Stretching zero-point energy of phosgene

Consider the 3 bonds of phosgene (SMILES O=C(Cl)Cl), leaving out all other motion: 1 is C–O (1.173 Å, a = 2.32 Å⁻¹); 2 and 3 are C–Cl (1.755 Å, a = 1.8 Å⁻¹). With Δrᵢ a bond's extension and aᵢ its Morse parameter, let xᵢ = aᵢΔrᵢ ∈ ℝ, pᵢ = −i∂/∂xᵢ and yᵢ = 1 − exp(−xᵢ). Wilson's kinetic matrix and B3LYP/def2-TZVPP force constants, rounded and without couplings under 0.4%, give symmetric matrices g and f. In cm⁻¹, H = p·gp + y·fy, with

p·gp = 13.2p₁² + 6.11(p₂² + p₃²) − 6.6(p₁p₂ + p₁p₃) − 3.4p₂p₃,
y·fy = 69900y₁² + 23100(y₂² + y₃²) + 12000(y₁y₂ + y₁y₃) + 8200y₂y₃.

Bound its lowest eigenvalue E. All claims are about this model, not about experiment.

Bounds, including any figure marked "at least", are rounded outwards (lower ones down, upper ones up); within lower bounds, ε and d·η/2 are rounded up, and the bonds' energies down, while the full N is shrunk slightly. The percentages below come from the printed numbers.

Uncoupled, each bond would be a Morse oscillator with energy √(gᵢᵢfᵢᵢ) − gᵢᵢ/4, in all 957.262 + 2·374.160 = 1705.582. Since |2gᵢⱼpᵢpⱼ| ≤ ε(gᵢᵢpᵢ² + gⱼⱼpⱼ²) for ε = |gᵢⱼ|/√(gᵢᵢgⱼⱼ), and likewise for f, paying for the cross terms leaves the shares (0.264, 0.353, 0.353) of the gᵢᵢ and (0.7, 0.672, 0.672) of the fᵢᵢ. So E ≥ 412.05 + 2·182.43 = 776.91, and with one quantum in bond 2 the next level is at least 1138.56.

Completing a square with any vector field F(x) gives p·gp ≥ div F − F·g⁻¹F. Take F = N(y − η) for a matrix N with diagonal d, so that div F = Σdᵢ(1 − yᵢ), and put η = f⁻¹d/2. What remains is a quadratic form, and

E ≥ tr N − d·η/2 whenever f − Nᵀg⁻¹N ⪰ 0.

For N = diag(680.1, 224.9, 224.9) that matrix has the pivots 13900, 6260, 8.35, and E ≥ 1129.9 − 2.19. The choice N = √(gf) makes the matrix vanish. Its trace is half the sum of the harmonic frequencies 547.8, 770.4, 1885.1, which before their rounding is at least 1601.66. It has d = (938.17, 331.74, 331.74) and η = (0.00589, 0.00480, 0.00480), whose unrounded values give d·η/2 ≤ 4.36. A rounded version that passes the test exactly is N = [938.16, −8.68, −8.68; −167.87, 331.74, −53.47; −167.87, −53.47, 331.74], which gives 1597.28.

From above, take the product of exp(−bᵢ(1 − mᵢ)xᵢ + bᵢyᵢ), with b = (72.77, 61.49, 61.49) and means ⟨y⟩ = m = (0.00591, 0.0056, 0.0056). Its energy is 851.04 (kinetic) + 851.01 (variances) + 4.94 (m·fm). Ritz's method multiplies it by polynomials in y. Each distance below is to the best opposite bound, 1597.30 or 1597.63, relative to the anharmonic correction 4.36.

method | bound | distance | time
N diagonal | ≥ 1127.71 | 10800% | 20 ms
N full (9 entries) | ≥ 1597.30 | 7.6% | 3 ms
degree 0 (1 function) | ≤ 1707.0 | 2520% | 20 ms
degree 2 (10 functions) | ≤ 1610.8 | 310% | 20 ms
degree 4 (35 functions) | ≤ 1599.6 | 53% | 20 ms
degree 6 (84 functions) | ≤ 1597.93 | 14% | 20 ms
degree 8 (165 functions) | ≤ 1597.67 | 8.5% | 30 ms
degree 12 (455 functions) | ≤ 1597.63 | 7.6% | 30 ms

Temple's inequality cannot start, since 1138.56 is 459 below the trial energy. So 1597.30 ≤ E ≤ 1597.63 for phosgene, and the uncoupled value is too high by at least 100.

Forcing some entries of N to zero, and maximizing its trace again, shows what the 2 kinds of pair with the largest |NᵢⱼNⱼᵢ| are worth; the loss is the fall in the lower bound. Couplings are relative to the geometric mean of the diagonal, and the correlation of the y's is the Ritz state's.

pairs | bonds | in g | in f | correlation | loss
(2,3) | C–Cl, C–Cl | −0.278 | 0.177 | −0.266 | 92
(1,2) (1,3) | C–O, C–Cl | −0.367 | 0.149 | −0.227 | 300

Gaps and ratios use the printed bounds unless stated. Intermediate decimals and uncertified values are each rounded from full precision. The final lower bound is that of the full N, kept to eight decimals. The rounded N that is printed proves less.